Keeping one direction of a positive remainder for a well between two plateaus

(a) A particle on the line has H = −d²/dx² + V with V = −(1/2) tanh³x + 12 tanh²x + (1/4) tanh x (ħ²/2m = 1). E₀ is its lowest energy. Compare V with a solvable potential, then improve that bound by the Cauchy–Schwarz inequality.
(b) As in (a), with V = −2 tanh³x + 12 tanh²x + (1/4) tanh x.

Bounds are rounded outwards (lower ones down, upper ones up). Percentages come from the rounded numbers as printed.

(a) Put t = tanh x ∈ (−1, 1), so that t′ = 1 − t² and V = −t³/2 + 12t² + t/4, which tends to 49/4 on the left and 47/4 on the right.

With the Rosen–Morse potential V₀ = 12t², H₀ has levels eₙ = 12 − (3 − n)² while 3 − n > 0, and a continuum from 12. It has φ = sech³x at energy e₀ = 3 and a gap Δ = 5 above it. The remainder P = V − V₀ + 1/4 is nonnegative,
  V − V₀ + 1/4 = −t³/2 + t/4 + 1/4 = (1 − t)[(1/2)(t + 1/2)² + 1/8] ≥ 0
and dropping it gives E₀ ≥ 3 − 1/4 = 11/4.

Keep instead P ≥ |Pφ⟩⟨Pφ|/⟨P⟩ and H₀ ≥ e₀ + Δ(1 − |φ⟩⟨φ|). Their sum exceeds e₀ by at least the lower eigenvalue δ of a 2 × 2 matrix on the span of φ and Pφ, with trace Δ + ⟨P²⟩/⟨P⟩ and determinant Δ⟨P⟩. Averaging over the normalized φ², (n + 6)⟨tⁿ⁺¹⟩ = n⟨tⁿ⁻¹⟩, so ⟨t⟩ = 0, ⟨t²⟩ = 1/7, ⟨t³⟩ = 0, ⟨t⁴⟩ = 1/21 and ⟨t⁶⟩ = 5/231. Then
  ⟨P⟩ = ⟨−t³/2 + t/4 + 1/4⟩ = 1/4
  ⟨P²⟩ = ⟨t⁶/4 − t⁴/4 − t³/4 + t²/16 + t/8 + 1/16⟩ = 5/924 − 1/84 + 1/112 + 1/16 = 5/77
  trace = 5 + (5/77)/(1/4) = 405/77 and determinant = 5/4
so E₀ ≥ 11/4 + δ = 11/4 + 405/154 − √((405/154)² − 5/4) > 2.99948. From above, φ itself gives E₀ ≤ 11/4 + 1/4 = 3.

So 2.99948 ≤ E₀ ≤ 3.00000, a gap of 0.017% of the zero-point energy (3.00). Numerically (uncertified) E₀ ≈ 2.999752. On the same scale the lower bounds 2.75000 and 2.99948 miss it by 8.3% and 0.0091%, and the upper by 0.0083%. The projection recovers 99.9% of what dropping P lost.

(b) Put t = tanh x ∈ (−1, 1), so that t′ = 1 − t² and V = −2t³ + 12t² + t/4, which tends to 55/4 on the left and 41/4 on the right.

With the Rosen–Morse potential V₀ = 12t², H₀ has levels eₙ = 12 − (3 − n)² while 3 − n > 0, and a continuum from 12. It has φ = sech³x at energy e₀ = 3 and a gap Δ = 5 above it. The remainder P = V − V₀ + 7/4 is nonnegative,
  V − V₀ + 7/4 = −2t³ + t/4 + 7/4 = (1 − t)[2(t + 1/2)² + 5/4] ≥ 0
and dropping it gives E₀ ≥ 3 − 7/4 = 5/4.

Averaging over the normalized φ², (n + 6)⟨tⁿ⁺¹⟩ = n⟨tⁿ⁻¹⟩, so ⟨t⟩ = 0, ⟨t²⟩ = 1/7, ⟨t³⟩ = 0, ⟨t⁴⟩ = 1/21 and ⟨t⁶⟩ = 5/231. Then
  ⟨P⟩ = ⟨−2t³ + t/4 + 7/4⟩ = 7/4
  ⟨P²⟩ = ⟨4t⁶ − t⁴ − 7t³ + t²/16 + 7t/8 + 49/16⟩ = 20/231 − 1/21 + 1/112 + 49/16 = 479/154
  trace = 5 + (479/154)/(7/4) = 3653/539 and determinant = 35/4
so E₀ ≥ 5/4 + δ = 5/4 + 3653/1078 − √((3653/1078)² − 35/4) > 2.9854. From above, φ itself gives E₀ ≤ 5/4 + 7/4 = 3.

So 2.9854 ≤ E₀ ≤ 3.0000, a gap of 0.49% of the zero-point energy (2.99). Numerically (uncertified) E₀ ≈ 2.99223. On the same scale the lower bounds 1.2500 and 2.9854 miss it by 58% and 0.23%, and the upper by 0.26%. The projection recovers 99.6% of what dropping P lost.